A Delsarte–Yudin test of an extended cyclic code of length 12 and dimension 6 over GF(3) as a ground state of 1/r² on S²³

N = 729 classical particles lie on the unit sphere in ℝ²⁴, and r is the chord between two. The energy E sums 1/r² over all 265356 pairs, and E₀ is its minimum. The candidate is the sequences of length 11 over GF(3) that obey the linear recurrence with characteristic polynomial z⁶ + 2z⁵ + 2z⁴ + 2z³ + z² + 1, each followed by its sum, with each symbol replaced by a vertex of an equilateral triangle centred at 0 and the whole vector normalized.

Bounds are rounded outwards (lower ones down, upper ones up). Unlike other decimals, differences from a bound (also as percentages) use its printed value.

Words that differ in w places have the inner product 1 − (1/8)w. The code is linear, and listing it gives each word's partners as 264 at w = 6, 440 at w = 9, 24 at w = 12.

With t = x·y = 1 − r²/2, a pair has f(t) = 1/(2 − 2t). The zonal polynomials of S²³ are P₁ = t, P₂ = (24t² − 1)/23, P₃ = (26t³ − 3t)/23, P₄ = (728t⁴ − 156t² + 3)/575, P₅ = (168t⁵ − 56t³ + 3t)/115, P₆ = (1792t⁶ − 840t⁴ + 84t² − 1)/1035, … Decimals are calculated from unrounded values, and then rounded.
t | partners n | f | P₂ | P₃ | P₄ | P₅
−1/2 | 24 | 1/3 | 5/23 | −7/92 | 19/1150 | 1/460
−1/8 | 440 | 4/9 | −5/184 | 83/5888 | 379/294400 | −1109/471040
1/4 | 264 | 2/3 | 1/46 | −11/736 | −5/736 | 1/2944
So E/N = ½ Σ n f = 1708/9. The candidate's structure factors S_k = 1 + Σ n P_k are S₁ = 0, S₂ = 0, S₃ = 1053/736, S₄ = 6237/36800, S₅ = 6237/58880, S₆ = 19179/14720, so it's a 2-design. Any configuration's S_k are sums of squares, and for h = Σ c_k P_k,
2E/N = 729c₀ − h(1) + Σ n (f − h) + Σ_(k≥1) c_k S_k.
A bound needs h ≤ f and c₁, c₂, … ≥ 0.

Interpolating f at its own −1/2, −1/2, −1/8, −1/8, 1/4, 1/4 gives Newton coefficients 1/3, 2/9, 16/81, 128/729, 512/2187, 2048/6561, and h = 133922/255879 + (338398/597051) P₁ + (11638/19683) P₂ + (143888/255879) P₃ + (36800/85293) P₄ + (29440/137781) P₅. It proves E₀/N ≥ 189.327, and misses the candidate by (c₃S₃ + c₄S₄ + c₅S₅)/2 ≈ 0.45.

In an ideal 5-design, the 728 partners would have Σt = −1, Σt² = 235/8, Σt³ = −1, Σt⁴ = 521/208, Σt⁵ = −1. Gauss quadrature puts them at the roots of 3510t³ + 2392t² − 221t − 92, that is at −0.7183, −0.1735, 0.2103, with weights 5.63, 387.94, 334.43. Let h touch f nearby. The divided differences of f at −3/4, −3/4, −1/5, −1/5, 1/5, 1/5 are
order 0: 2/7, 2/7, 5/12, 5/12, 5/8, 5/8
order 1: 8/49, 5/21, 25/72, 25/48, 25/32
order 2: 20/147, 25/126, 125/288, 125/192
order 3: 50/441, 125/504, 625/1152
order 4: 125/882, 625/2016
order 5: 625/3528
Newton's products expand as
t + 3/4 = 3/4 + P₁
(t + 3/4)² = 29/48 + (3/2) P₁ + (23/24) P₂
(t + 3/4)²(t + 1/5) = 11/60 + (1017/1040) P₁ + (391/240) P₂ + (23/26) P₃
(t + 3/4)²(t + 1/5)² = 9661/124800 + (1311/2600) P₁ + (91241/67200) P₂ + (437/260) P₃ + (575/728) P₄
(t + 3/4)²(t + 1/5)²(t − 1/5) = 3449/624000 + (29487/364000) P₁ + (131629/336000) P₂ + (31901/31200) P₃ + (1955/1456) P₄ + (115/168) P₅
So h = 0.5230991 + 0.5640304 P₁ + 0.5769243 P₂ + 0.5196353 P₃ + 0.3498065 P₄ + (71875/592704) P₅. The slack f − h = (625/3528)(t + 3/4)²(t + 1/5)²(t − 1/5)²/(1 − t) is nonnegative on [−1, 1). Hence E₀/N ≥ (729c₀ − h(1))/2 ≈ (729 × 0.5230991 − 223/84)/2, and
189.342 ≤ E₀/N ≤ 189.778.

These bounds differ by 0.436, which is 49% of the 0.889 saved over random positions. Of the slack, 0.9% comes from t = −1/2, 1.8% from t = −1/8, 3.6% from t = 1/4, 85.4% from S₃, 6.8% from S₄ and 1.5% from S₅.

Lower degrees give 181.7 (degree 1, contacts at −0.001), 185.5 (degree 2, contacts at −1, 0.039), 189.14 (degree 3, contacts at −0.218, 0.185) and 189.31 (degree 4, contacts at −1, −0.189, 0.204).